The one-dimensional soft-Coulomb model of He–H–H

Four electrons on a continuous line repel by w(r) = 1/√(r² + 1), in atomic units. Fixed nuclei of charges 2, 1 and 1 at x = −2.5, 0 and 2.5 attract each with v(x) = −2/√((x + 2.5)² + 1) − 1/√(x² + 1) − 1/√((x − 2.5)² + 1). E is the lowest triplet. Nuclear repulsion is not included.

Bounds, including those on v and orbital energies, are rounded outwards (lower ones down, upper ones up). Gaps come from the printed numbers.

Cutting the line at ±16 with Neumann conditions can only lower E, and v ≥ −0.265 outside. With one, two, three or four electrons out there, their repulsion dropped and the rest bounded as below, the energy is at least −4.642 − 0.265 = −4.907, −3.658 − 2 × 0.265 = −4.188, −2.141 − 3 × 0.265 = −2.936 or −4 × 0.265 = −1.060. So a lower bound for |x| < 16 holds on the whole line, up to −4.907.

At the nuclei, v(−2.5) = −2 − 1/√7.25 − 1/√26 = −2.568, v(0) = −2/√7.25 − 1 − 1/√7.25 = −2.114 and v(2.5) = −2/√26 − 1/√7.25 − 1 = −1.764. Inside the cuts, orbitals 1 to 5 have energies of at least −2.141, −1.742, −1.398, −1.070, −0.783. Dropping w gives E ≥ −2 × 2.141 − 1.742 − 1.398 = −7.422.

A preliminary trial state gives E ≤ −4.97. Bazley's inequality w ≥ P[P(w + c)⁻¹P]⁻¹P − c holds for any projection P and shift c > 0. If P keeps the orbital products with energy under the cutoff −4.97 + 6c, all others stay at or above −4.97, and a finite matrix gives the bound. Projected singly, the pairs in the orbitals (1,1,2,3), even or odd under exchange, would trade means for harmonic means:
pair | number | ⟨w⟩ | 1/⟨1/(w + 0.05)⟩ − 0.05
(1,1) even | 1 | 0.701 | 0.620
(1,2) odd | 1.5 | 0.482 − 0.098 ≈ 0.384 | 0.339
(1,2) even | 0.5 | 0.482 + 0.098 ≈ 0.580 | 0.463
(1,3) odd | 1.5 | 0.401 − 0.051 ≈ 0.350 | 0.293
(1,3) even | 0.5 | 0.401 + 0.051 ≈ 0.452 | 0.318
(2,3) odd | 1 | 0.464 − 0.113 ≈ 0.351 | 0.286
First order is about −7.422 + 0.701 + 1.5 × 0.384 + 0.5 × 0.580 + 1.5 × 0.350 + 0.5 × 0.452 + 0.351 ≈ −4.753. The cutoff −4.67 keeps 322 triplets and gives −5.000. The best trial state's main configurations in the first eight orbitals have these uncertified weights.
orbitals | energy | in that matrix's lowest state | in the best trial state
(1,1,2,3) | −2 × 2.141 − 1.742 − 1.398 = −7.422 | 0.6611 | 0.6567
(1,1,2,5) | −2 × 2.141 − 1.742 − 0.783 = −6.807 | 0.1203 | 0.1222
(1,1,2,4) | −2 × 2.141 − 1.742 − 1.070 = −7.094 | 0.1124 | 0.1105
(1,2,3,4) | −2.141 − 1.742 − 1.398 − 1.070 = −6.351 | 0.0366 | 0.0382
(1,1,3,5) | −2 × 2.141 − 1.398 − 0.783 = −6.463 | 0.0139 | 0.0147
(1,1,3,4) | −2 × 2.141 − 1.398 − 1.070 = −6.750 | 0.0111 | 0.0118
(1,2,3,3) | −2.141 − 1.742 − 2 × 1.398 = −6.679 | 0.0077 | 0.0076
all others | – | 0.0369 | 0.0383

Rayleigh–Ritz with walls at ±16 gives upper bounds, and gaps are relative to w's effect, 2.44.
c | cutoff | Neumann states | lower | upper | gap | time
0.05 | −4.67 | 322 | −5.000 | −4.984 | 0.66% | 0.18 s
0.2 | −3.77 | 1087 | −4.9924 | −4.9867 | 0.23% | 1.0 s
So −4.9924 ≤ E ≤ −4.9867. The trial state has ⟨Σw⟩ ≈ 2.21 and largest natural occupations 1.978, 1.000, 0.994, 0.020, with 1.90, 1.02 and 1.08 electrons nearest to x = −2.5, 0 and 2.5.

Moving the three nuclei gives:
spacings | nuclear repulsion | that plus E
1.5, 1.5 | 3w(1.5) + 2w(3) = 2.2966 | [−3.314, −3.288]
2, 2 | 3w(2) + 2w(4) = 1.8267 | [−3.4242, −3.4162]
2.5, 2.5 | 3w(2.5) + 2w(5) = 1.506404 | [−3.4860, −3.4802]
3, 3 | 3w(3) + 2w(6) = 1.2775 | [−3.528, −3.517]
4, 4 | 3w(4) + 2w(8) = 0.9757 | [−3.566, −3.554]
The total falls at each step outwards.